Bounding H² instead of H: six Pauli strings on four qubits

Each site has a spin ½ with Pauli matrices X, Y, Z, and a string is a product of these. Enclose the lowest eigenvalue E₀ of
  (a) H = −Z₂Y₄ − Y₃Z₄ + 2Z₁X₂X₃ − 2X₁X₂Z₄ − Z₁Z₂Y₄ − 2X₂Z₃Z₄
  (b) H = Z₂Y₄ + Y₃Z₄ + Z₁X₂X₃ − X₁X₂Z₄ + Z₁Z₂Y₄ + X₂Z₃Z₄
  (c) H = −Z₂Y₄ − 2Y₃Z₄ − 2Z₁X₂X₃ − X₁X₂Z₄ + Z₁Z₂Y₄ − 2X₂Z₃Z₄

Bounds are rounded outwards (lower ones down, upper ones up). Percentages come from the rounded numbers as printed.

(a) A sum Σ aP of mutually anticommuting strings squares to Σ a², so it is at least −√(Σ a²). Splitting the terms into such groups,
  2Z₁X₂X₃ − 2X₁X₂Z₄ − Z₁Z₂Y₄ ≥ −√(4 + 4 + 1) = −3
  −2X₂Z₃Z₄ − Y₃Z₄ ≥ −√(4 + 1) = −√5
  −Z₂Y₄ ≥ −1
and E₀ ≥ −4 − √5 ≥ −6.2361.

In H², only commuting pairs leave cross terms:
  2(−Z₂Y₄)(−2X₁X₂Z₄) = −4X₁Y₂X₄
  2(−Z₂Y₄)(−Z₁Z₂Y₄) = 2Z₁
  2(−Z₂Y₄)(−2X₂Z₃Z₄) = −4Y₂Z₃X₄
  2(−Y₃Z₄)(−2X₁X₂Z₄) = 4X₁X₂Y₃
  2(−2X₁X₂Z₄)(−2X₂Z₃Z₄) = 8X₁Z₃
  2(−Z₁Z₂Y₄)(−2X₂Z₃Z₄) = −4Z₁Y₂Z₃X₄
So H² = 15 − 4X₁Y₂X₄ + 2Z₁ − 4Y₂Z₃X₄ + 4X₁X₂Y₃ + 8X₁Z₃ − 4Z₁Y₂Z₃X₄.

Grouping again,
  2Z₁ − 4X₁Y₂X₄ ≤ √(4 + 16) = 2√5
  8X₁Z₃ + 4X₁X₂Y₃ − 4Z₁Y₂Z₃X₄ ≤ √(64 + 16 + 16) = 4√6
  −4Y₂Z₃X₄ ≤ 4
Thus H² ≤ 19 + 2√5 + 4√6 and E₀ ≥ −5.7681.

For an upper bound, start from the uniform mixture with X₁X₂Z₄ = X₂Z₃Z₄ = Z₂Y₄ = 1. With c = cos θ and s = sin θ, U = exp(iθG/2) has U†PU = cP + i·sPG if P anticommutes with G. Apply U in turn for
  G = Z₁Y₃Z₄, c₁ = 12/13, s₁ = 5/13
  G = Y₁Y₂X₄, c₂ = 15/17, s₂ = −8/17
  G = X₂X₃, c₃ = 24/25, s₃ = 7/25
Only products of the fixed strings have nonzero means in the starting state, so ⟨Z₂Y₄⟩ = ⟨X₂Z₃Z₄⟩ = c₁c₃ = 288/325, ⟨Y₃Z₄⟩ = c₁s₃ = 84/325, ⟨Z₁X₂X₃⟩ = −s₁ = −5/13, ⟨X₁X₂Z₄⟩ = c₁c₂ = 180/221, ⟨Z₁Z₂Y₄⟩ = −c₁s₂c₃ = 2304/5525. This gives ⟨H⟩ = −288/325 − 84/325 + 2·(−5/13) − 2·(180/221) − 2304/5525 − 2·(288/325) = −6334/1105 ≤ −5.7321.

Hence −5.7681 ≤ E₀ ≤ −5.7321, a gap of 0.63% of the trial energy's depth below the spectrum's mean (at 0). Numerically (uncertified) E₀ ≈ −5.7446, so the lower bound has 65% of the slack.

(b) Grouping the terms,
  Z₁X₂X₃ − X₁X₂Z₄ + Z₁Z₂Y₄ ≥ −√(1 + 1 + 1) = −√3
  Y₃Z₄ + Z₂Y₄ ≥ −√(1 + 1) = −√2
  X₂Z₃Z₄ ≥ −1
and E₀ ≥ −1 − √2 − √3 ≥ −4.1463.

The cross terms are
  2(Z₂Y₄)(−X₁X₂Z₄) = 2X₁Y₂X₄
  2(Z₂Y₄)(Z₁Z₂Y₄) = 2Z₁
  2(Z₂Y₄)(X₂Z₃Z₄) = −2Y₂Z₃X₄
  2(Y₃Z₄)(−X₁X₂Z₄) = −2X₁X₂Y₃
  2(−X₁X₂Z₄)(X₂Z₃Z₄) = −2X₁Z₃
  2(Z₁Z₂Y₄)(X₂Z₃Z₄) = −2Z₁Y₂Z₃X₄
So H² = 6 + 2X₁Y₂X₄ + 2Z₁ − 2Y₂Z₃X₄ − 2X₁X₂Y₃ − 2X₁Z₃ − 2Z₁Y₂Z₃X₄.

Grouping again,
  2Z₁ − 2X₁Z₃ ≤ √(4 + 4) = 2√2
  −2X₁X₂Y₃ + 2X₁Y₂X₄ − 2Z₁Y₂Z₃X₄ ≤ √(4 + 4 + 4) = 2√3
  −2Y₂Z₃X₄ ≤ 2
Thus H² ≤ 8 + 2√2 + 2√3 and E₀ ≥ −3.7806.

For an upper bound, start from the uniform mixture with X₁X₂Z₄ = 1, X₂Z₃Z₄ = Z₂Y₄ = −1. Apply U in turn for
  G = Y₁Y₂X₄, c₁ = 21/29, s₁ = 20/29
  G = X₂X₃, c₂ = 12/13, s₂ = 5/13
  G = Z₁Y₃Z₄, c₃ = 24/25, s₃ = −7/25
Then ⟨Z₂Y₄⟩ = ⟨X₂Z₃Z₄⟩ = −c₂c₃ = −288/325, ⟨Y₃Z₄⟩ = −s₂ = −5/13, ⟨Z₁X₂X₃⟩ = c₂s₃ = −84/325, ⟨X₁X₂Z₄⟩ = c₁c₃ = 504/725, ⟨Z₁Z₂Y₄⟩ = −s₁c₂c₃ = −1152/1885. This gives ⟨H⟩ = −288/325 − 5/13 − 84/325 − 504/725 − 1152/1885 − 288/325 ≤ −3.7216.

Hence −3.7806 ≤ E₀ ≤ −3.7216, a gap of 1.6% of the trial energy's depth below the spectrum's mean (at 0). Numerically E₀ ≈ −3.7417, so the lower bound has 66% of the slack.

(c) Grouping the terms,
  −2Z₁X₂X₃ − 2X₂Z₃Z₄ − 2Y₃Z₄ ≥ −√(4 + 4 + 4) = −2√3
  −X₁X₂Z₄ + Z₁Z₂Y₄ ≥ −√(1 + 1) = −√2
  −Z₂Y₄ ≥ −1
and E₀ ≥ −1 − √2 − 2√3 ≥ −5.8784.

The cross terms are
  2(−Z₂Y₄)(−X₁X₂Z₄) = −2X₁Y₂X₄
  2(−Z₂Y₄)(Z₁Z₂Y₄) = −2Z₁
  2(−Z₂Y₄)(−2X₂Z₃Z₄) = −4Y₂Z₃X₄
  2(−2Y₃Z₄)(−X₁X₂Z₄) = 4X₁X₂Y₃
  2(−X₁X₂Z₄)(−2X₂Z₃Z₄) = 4X₁Z₃
  2(Z₁Z₂Y₄)(−2X₂Z₃Z₄) = 4Z₁Y₂Z₃X₄
So H² = 15 − 2X₁Y₂X₄ − 2Z₁ − 4Y₂Z₃X₄ + 4X₁X₂Y₃ + 4X₁Z₃ + 4Z₁Y₂Z₃X₄.

Grouping again,
  −2Z₁ − 2X₁Y₂X₄ ≤ √(4 + 4) = 2√2
  4X₁Z₃ + 4X₁X₂Y₃ + 4Z₁Y₂Z₃X₄ ≤ √(16 + 16 + 16) = 4√3
  −4Y₂Z₃X₄ ≤ 4
Thus H² ≤ 19 + 2√2 + 4√3 and E₀ ≥ −5.3626.

For an upper bound, take these blocks side by side (unnormalized, with Z = 1 on ↑):
  |↑⟩ − 3|↓⟩ on site 1, with ⟨X₁⟩ = −3/5, ⟨Z₁⟩ = −4/5
  (1 − i)|↑↑↑⟩ + (−1 − i)|↑↑↓⟩ + 5|↑↓↑⟩ + 5i|↑↓↓⟩ + (−1 + i)|↓↑↑⟩ + (−1 − i)|↓↑↓⟩ − 5|↓↓↑⟩ + 5i|↓↓↓⟩ on sites 2, 3 and 4, with ⟨X₂X₃⟩ = −10/27, ⟨X₂Z₄⟩ = −1, ⟨Z₂Y₄⟩ = ⟨X₂Z₃Z₄⟩ = 23/27, ⟨Y₃Z₄⟩ = 10/27
A term's mean is the product of its parts' means in the blocks. This gives ⟨H⟩ = −23/27 − 2·(10/27) − 2·(−4/5)·(−10/27) − (−3/5)·(−1) + (−4/5)·(23/27) − 2·(23/27) = −698/135 ≤ −5.1703.

Hence −5.3626 ≤ E₀ ≤ −5.1703, a gap of 3.7% of the trial energy's depth below the spectrum's mean (at 0). Numerically E₀ ≈ −5.3274, so the upper bound has 82% of the slack.